Three different atoms in a one-dimensional trap

Atoms A, B and C of masses 3, 3 and 1 move on a continuous line, each in a harmonic trap with ħ = ω = 1. Pairs repel by gδ(x − x′), with g(AB) = 0.5, g(AC) = 0.5 and g(BC) = 2. E is the lowest level of even parity of the internal motion, without the centre of mass's ½.

Bounds are rounded outwards (lower ones down, upper ones up). Gaps come from the printed numbers.

In mass-scaled coordinates this is a plane oscillator, where a pair of reduced mass μ makes a δ line of strength γ = g√μ: 0.5√(3/2) = 0.61237 for AB, 0.5√(3/4) = 0.43301 for AC and 2√(3/4) = 1.7321 for BC. Each ordering fills a wedge of angle φ, with cos²φ = (3/2) × (3/4)/3² = 1/8 (69.295°) for BAC, cos²φ = (3/2) × (3/4)/3² = 1/8 (69.295°) for ABC and cos²φ = (3/4) × (3/4)/1² = 9/16 (41.410°) for ACB. Free levels are 1, 3, 3, 3, 5, 5, 5, 5, …, and hard cores on all three pairs give 1 + 180°/69.295° in BAC, so 1 ≤ E ≤ 3.598.

In the free state with (0, 0) quanta along and across AB, √π V = 0.61237 + 0.43301 + 1.7321 ≈ 2.777, so first order estimates 1 + 2.777/√π = 2.567.

Weinstein weakens each line by letting it act on only n Hermite modes. With G their free resolvent, each negative eigenvalue of 1/γ + G(ε) is a level lifted above ε. Take ε = 1.89 and the mode exp(−x²/2), which leaves 1.39 for the motion across. On one line G = Γ(−0.445)/2Γ(0.055) = −0.1020. Between lines √π G = Σⱼ C(2j, j) 4⁻ʲ cos²ʲφ/(2j + 1 − ε):
AB and AC: −1/0.89 + (1/16)/1.11 + (3/512)/3.11 + (5/8192)/5.11 + 6.68×10⁻⁵/7.11 + …, so the whole series gives G = −0.6010
AB and BC: −1/0.89 + (1/16)/1.11 + (3/512)/3.11 + (5/8192)/5.11 + 6.68×10⁻⁵/7.11 + …, so G = −0.6010
AC and BC: −1/0.89 + (9/32)/1.11 + (243/2048)/3.11 + 0.0556/5.11 + 0.0274/7.11 + …, so G = −0.4596.
On AB, AC and BC, 1/γ + G = [[1.6330 − 0.1020, −0.6010, −0.6010], [−0.6010, 2.3094 − 0.1020, −0.4596], [−0.6010, −0.4596, 0.5774 − 0.1020]], with eigenvalues −0.0042, 1.65 and 2.56. Of one free level under 1.89, none can stay, so E ≥ 1.89. At 1.94, [[1.579, −0.566, −0.566], [−0.566, 2.255, −0.419], [−0.566, −0.419, 0.523]] lifts zero of one, too few.

Rayleigh–Ritz with polynomials in each wedge's polar coordinates gives upper bounds. Gaps are relative to the shift from 1, about 0.966.
n | trial functions | lower | upper | gap | time
1 | 7 | 1.891 | 1.971 | 8.3% | 0.12 s
2 | 19 | 1.955 | 1.967 | 1.2% | 0.13 s
4 | 61 | 1.9641 | 1.9665 | 0.25% | 0.15 s
8 | 127 | 1.96582 | 1.96650 | 0.070% | 0.22 s
16 | 271 | 1.96628 | 1.96650 | 0.023% | 0.49 s
32 | 433 | 1.966422 | 1.966491 | 0.0071% | 1.2 s
So 1.966422 ≤ E ≤ 1.966491. Eight modes give 1.690 without AB (whose trial ⟨V⟩ is 0.214), 1.799 without AC (whose trial ⟨V⟩ is 0.134) and 1.476 without BC (whose trial ⟨V⟩ is 0.239).

The same methods enclose the other low levels of this symmetry.
level | free | bounds (lower at n = 8) | all cores hard
second | 3 | [3.192794, 3.192797] | 1 + 180°/69.295° ≈ 3.598 in ABC
third | 3 | [3.64049, 3.64063] | 1 + 180°/41.410° ≈ 5.347 in ACB
fourth | 3 | [3.8388, 3.8402] | 3 + 180°/69.295° ≈ 5.598 in BAC
fifth | 5 | [5.162472, 5.162474] | 3 + 180°/69.295° ≈ 5.598 in ABC
sixth | 5 | [5.185935, 5.185950] | 1 + 360°/69.295° ≈ 6.195 in BAC

Scaling all couplings:
g(AB), g(AC), g(BC) | lower at n = 16 | upper
0.05, 0.05, 0.2 | 1.1480482 | 1.1480494
0.25, 0.25, 1 | 1.600717 | 1.600783
1, 1, 4 | 2.39419 | 2.39457
5, 5, 20 | 3.22985 | 3.23003